The best order of 5 unequal ions in a linear harmonic trap

5 classical particles move on the x axis: 3 of kind A (charge q = 1, trap energy 0.5x² + 0.1x) and 2 of kind B (charge q = 1, trap energy 0.5x²). A pair at distance r adds qq′/r. Find the order in the ground state, and enclose its energy E₀.

Bounds, including the cost of other orders, are rounded outwards (lower ones down, upper ones up), and the closest rival's energy down and its slack up. Percentages come from the printed bounds.

In a fixed order each pair energy is convex in x′ − x, so it lies above its tangent at trial positions, a constant force qq′/r². The particles then decouple. With G the net force on one from the others and the linear term, minimizing kx²/2 − Gx, where k = q, gives E ≥ E_trial − Σ (kx − G)²/(2k) for that whole order. Take AAABB at −1.82, −0.89, −0.06, 0.77, 1.7. For each later particle, a row gives the distance, the pair energy and the force on that particle.
A₁ | 0.93, 1.07527, 1.156 | 1.76, 0.56818, 0.323 | 2.59, 0.3861, 0.149 | 3.52, 0.28409, 0.081
A₂ | 0.83, 1.20482, 1.452 | 1.66, 0.60241, 0.363 | 2.59, 0.3861, 0.149
A₃ | 0.83, 1.20482, 1.452 | 1.76, 0.56818, 0.323
B₄ | 0.93, 1.07527, 1.156
particle | G | kx | slack
A₁ | −1.809 | −1.82 | 6.1×10⁻⁵
A₂ | −0.908 | −0.89 | 0.00016
A₃ | −0.1 | −0.06 | 0.00080
B₄ | 0.808 | 0.77 | 0.00072
B₅ | 1.709 | 1.7 | 4.1×10⁻⁵
The rows' pair energies sum to 2.31364 + 2.19333 + 1.773 + 1.07527, and the trap adds 3.51850. The minimum for AAABB is therefore in [10.8719, 10.8738].

trial for AAABB | lower | upper | gap/E₀
equal spacing 0.9 from −1.9, matched to the equilibrium | 10.73 | 10.91 | 1.7%
equilibrium rounded to 0.1 | 10.76 | 10.89 | 1.2%
equilibrium rounded to 0.01 | 10.8719 | 10.8738 | 0.017%
equilibrium rounded to 0.001 | 10.873512 | 10.873524 | 0.00011%

The closest rival, AABAB, taken at −1.82, −0.89, −0.06, 0.76, 1.7, has the unbalanced forces 0.01, −0.022, 0.024, 0.013, −0.016, so it can't go below its energy less its slack, 10.9564 − 0.0008 = 10.9556. Certifying all 10 orders at their equilibria, in interval arithmetic, took under 0.01 s.
rank | order | spacings | E, at least
1 | AAABB | 0.93, 0.83, 0.84, 0.93 | 10.873522
2 | AABAB | 0.93, 0.83, 0.82, 0.94 | 10.9563
3 | ABAAB | 0.93, 0.81, 0.82, 0.94 | 11.038
4 | AABBA | 0.93, 0.84, 0.82, 0.91 | 11.048
5 | BAAAB | 0.91, 0.82, 0.82, 0.94 | 11.130
6 | ABABA | 0.93, 0.82, 0.83, 0.91 | 11.131
7 | ABBAA | 0.93, 0.82, 0.81, 0.91 | 11.212
8 | BAABA | 0.91, 0.82, 0.83, 0.91 | 11.222
9 | BABAA | 0.91, 0.83, 0.81, 0.91 | 11.304
10 | BBAAA | 0.91, 0.81, 0.81, 0.92 | 11.386
The first equilibrium's energy is at most 10.873523. So 10.873522 ≤ E₀ ≤ 10.873523, and the ground state is AAABB. Any other order costs at least 0.082 more, about 0.75% of E₀.